Electron capture from hydrogen (n = 1) into S¹⁵⁺ (n = 11)

An electron in ℝ³ has H = −½Δ − 16/r_A − 1/r_B in atomic units, with A and B fixed R apart. In ξ = (r_A+r_B)/R and η = (r_B−r_A)/R, the level 11nσ of SH¹⁶⁺ has axial angular momentum m = 0, no node in ξ and 10 nodes in η, and 12oσ has one more in η (the names are those of the united atom). How close do their energies E come for 20 ≤ R ≤ 30?

Bounds are rounded outwards (lower ones down, upper ones up). Percentages and the tables' bounds on the gap come from the printed numbers.

A's n = 11 parabolic state with n₁ = 0, n₂ = 10 has E ≈ −128/121 − 1/R − 165/(16R²) − 1815/(16R³), and B's n = 1 state with n₂ = 0 has E ≈ −1/2 − 16/R. To order 1/R these uncertified curves meet at 15/(135/242) = 26.9, and with all their terms at 25.9. Their combinations have 10 + 0 = 10 or 11 nodes in η.

With E = −2p²/R², 2r_Ar_B(H−E) is the sum of X = −∂(ξ²−1)∂ + p²(ξ²−1) − 17Rξ on ξ > 1 and Y = −∂(1−η²)∂ + p²(1−η²) − 15Rη on |η| < 1. Both levels use X's lowest eigenvalue α, with Y's eleventh or twelfth β. Those never coincide, so 11nσ and 12oσ can't cross. As α + β grows with p and vanishes at a level, the level is above a trial energy exactly when α + β > 0 there. On Laguerre and Legendre series, X and Y are diagonal plus a sum of squares. Dropping the squares beyond a cut gives exact floors under α and β, and zeroing the coefficients beyond it gives ceilings.
At R = 25.657 and p = 19.243, 11nσ has α ≤ −409.88 and β ≤ 409.87, so α + β ≤ −0.01, and 12oσ has α ≥ −409.882 and β ≥ 409.903, so α + β ≥ 0.021. In Y, 370.3(1−η²) − 384.9η crests at η = −0.52 with the value 470.3, 60.4 above 11nσ's β ≈ 409.9, so the electron has to tunnel from B to A.

At 25.657, cuts at N Laguerre and L Legendre terms give:
N | L | 11nσ | 12oσ | apart by at least | time
2 | 24 | [−2.59, −1.12] | [−1.98, −1.00] | overlap | 10 ms
3 | 27 | [−1.38, −1.12] | [−1.15, −1.08] | overlap | 10 ms
3 | 30 | [−1.141, −1.124] | [−1.128, −1.120] | overlap | 20 ms
3 | 33 | [−1.1274, −1.1250] | [−1.1260, −1.1247] | overlap | 20 ms
4 | 36 | [−1.125163, −1.125147] | [−1.124871, −1.124855] | 0.000276 | 20 ms
5 | 39 | [−1.125150, −1.125149] | [−1.124858, −1.124856] | 0.000291 | 20 ms

From 20 to 30 the two trade places. The last column has each one's probability (uncertified) of being on B's side of the crest in Y's potential.
R | 11nσ | 12oσ | gap ≤ | on B
20 | [−1.31, −1.30] | [−1.18, −1.17] | 0.14 | 0.99, 0.02
25.62 | [−1.12595, −1.12594] | [−1.12515, −1.12514] | 0.00081 | 0.96, 0.04
25.645 | [−1.12537, −1.12536] | [−1.12499, −1.12498] | 0.00039 | 0.82, 0.18
25.657 | [−1.1251491, −1.1251490] | [−1.1248570, −1.1248569] | 0.000293 | 0.51, 0.49
25.67 | [−1.12501, −1.12500] | [−1.12463, −1.12462] | 0.00039 | 0.17, 0.83
25.7 | [−1.12483, −1.12482] | [−1.12393, −1.12392] | 0.00091 | 0.03, 0.97
30 | [−1.110, −1.109] | [−1.035, −1.034] | 0.076 | <0.01, >0.99

A table says nothing between its rows, but the product RE falls as R grows, by the virial theorem. So on a stretch [x, y] the gap is at least (y × 12oσ's floor at y − x × 11nσ's ceiling at x)/y. For instance,
on [28.3, 30], (28.3×1.114 − 30×1.035)/30 ≥ 0.0158;
on [27.3, 28.3], (27.3×1.118 − 28.3×1.067)/28.3 ≥ 0.0114;
on [26.64, 27.3], (26.64×1.12 − 27.3×1.088)/27.3 ≥ 0.00492;
on [25.6571, 25.6595], (25.6571×1.125147 − 25.6595×1.124819)/25.6595 ≥ 0.000222;
on [25.6546, 25.6571], (25.6546×1.125186 − 25.6571×1.124856)/25.6571 ≥ 0.000220;
on [25.6518, 25.6546], (25.6518×1.125235 − 25.6546×1.12489)/25.6546 ≥ 0.000222;
on [21.1, 23.1], (21.1×1.261 − 23.1×1.14)/23.1 ≥ 0.0118;
on [20, 21.1], (20×1.3 − 21.1×1.16)/21.1 ≥ 0.0722.
33 stretches prove a gap of at least 0.000200, 50 stretches (1.2 s) prove 0.000270, and 84 stretches (2.2 s) prove 0.000287. So the least gap is in [0.000287, 0.000293], which fixes it to 2.1%; its top end is 0.059% of hydrogen's n = 1 binding energy.

The slopes of the two series differ by 15/R² − 20.6/R³ − 340/R⁴ = 0.0207 at R = 25.7. With that, Landau–Zener theory (no bound) gives even odds of capture in one passage at the radial speed π(0.000293)²/(2 ln 2 × 0.0207) = 9.4×10⁻⁶.